The hyperfine ground state of a donor with 25 nuclei

A spin 1/2, S₁, has H = Σ A S₁·I (model values, MHz) with 1 × ²⁰⁹Bi (I = 9/2, A = 30), 6 × ²⁹Si (I = 1/2, A = 5), 6 × ²⁹Si (I = 1/2, A = 2) and 12 × ²⁹Si (I = 1/2, A = 1). Bound the lowest energy E₀.

Bounds are rounded outwards (lower ones down, upper ones up), term by term in the sums for δ. Errors come from the printed bounds.

E₀ is at least the sum of the minima of H's parts, and for spins a ≤ b a dot product lies between −a(b+1) and ab. Nucleus by nucleus, E₀ ≥ −30×(1/2)×(9/2 + 1) − 6×5×(1/2)×(1/2 + 1) − 6×2×(1/2)×(1/2 + 1) − 12×1×(1/2)×(1/2 + 1) = −123.

Call the groups' total spins S₂ to S₅. A star of bonds has no sign problem, so by Perron–Frobenius the ground state has each at its largest size, K = 9/2 for S₂, 6×1/2 = 3 for S₃, 6×1/2 = 3 for S₄ and 12×1/2 = 6 for S₅. Lieb–Mattis gives its total spin, S = |9/2 + 3 + 3 + 6 − 1/2| = 16. The collinear state gives E₀ ≤ −(1/2)×(30×9/2 + 5×3 + 2×3 + 1×6) = −81, and group by group E₀ ≥ −30×(1/2)×(9/2 + 1) − 5×(1/2)×(3 + 1) − 2×(1/2)×(3 + 1) − 1×(1/2)×(6 + 1) = −100.

Slice the couplings into nested layers, each with one coupling to a sum of spins S(…):
  25 S₁·S₂ ≥ −25×(1/2)×(9/2 + 1) = −68.75
  3 S₁·S(2,3) ≥ −3×(1/2)×(15/2 + 1) = −12.75
  S₁·S(2,3,4) ≥ −1×(1/2)×(21/2 + 1) = −5.75
  S₁·S(2,3,4,5) ≥ −1×(1/2)×(33/2 + 1) = −8.75
So E₀ ≥ −96.

For spin 1/2 and A > 0 the ground state has every group up and the central spin down, mixed with single flip-flops. Its energy is −ΣAK/2 − δ, where the secular equation reads δ = Σ A²K/(2ΣAK + 2δ − A). Here 2ΣAK = 324 and A²K = 30²×9/2 = 4050, 5²×3 = 75, 2²×3 = 12, 1²×6 = 6. The right side falls with δ, so upper and lower bounds alternate, starting from half the largest A:
  δ ≤ 15 gives δ ≥ 4050/324 + 75/349 + 12/352 + 6/353 ≥ 12.5 + 0.21 + 0.03 + 0.01 = 12.75
  δ ≥ 12.75 gives δ ≤ 4050/319.5 + 75/344.5 + 12/347.5 + 6/348.5 ≤ 12.68 + 0.22 + 0.04 + 0.02 = 12.96
  δ ≤ 12.96 gives δ ≥ 4050/319.92 + 75/344.92 + 12/347.92 + 6/348.92 ≥ 12.659 + 0.217 + 0.034 + 0.017 = 12.927
  δ ≥ 12.927 gives δ ≤ 4050/319.854 + 75/344.854 + 12/347.854 + 6/348.854 ≤ 12.663 + 0.218 + 0.035 + 0.018 = 12.934
So E₀ ≥ −(324/4 + 12.934) = −93.934, and E₀ ≤ −93.927.

From above, couple spins of sizes a and b to c (a ⊗ b → c), step by step. In a coupled state Sᵢ acts as gᵢS(X) (projection theorem), with g = 1 at first. Joining X to Y adds the energy G times the product S(X)·S(Y), where G = Σ A gᵢgⱼ over the bonds between them:
  Align S(3,4,5) to 12: g = 1/4 for spin 3 and 1/2 for spin 6.
  S₁ with S₂, 1/2 ⊗ 9/2 → 4: product (20 − 0.75 − 24.75)/2 = −2.75, G = 30, energy −82.5; g scales by (0.75 − 2.75)/20 = −1/10 and 11/10.
  S(1,2) with S(3,4,5), 4 ⊗ 12 → 16: product (272 − 20 − 156)/2 = 48, G = 5×(−1/10)×(1/4) + 2×(−1/10)×(1/4) + 1×(−1/10)×(1/2) = −0.225, energy −10.8.
So E₀ ≤ −82.5 − 10.8 = −93.3, with S = 16.

Diagonalizing 5 states certifies −93.9309 ≤ E₀ ≤ −93.9308 MHz. Measured from the upper end, and relative to the 12.9308 that it gains below the collinear state, the errors are 225% for nuclei, 47% for groups, 16% for layers, 0.025% for δ's lower bound on E₀ and 4.9% for the coupled state. At total Sᶻ = 16, ⟨Sᶻ⟩ ≈ −0.425 for S₁, 4.427 for S₂, 2.999 for S₃, 3.000 for S₄ and 6.000 for S₅, which add up to it apart from rounding.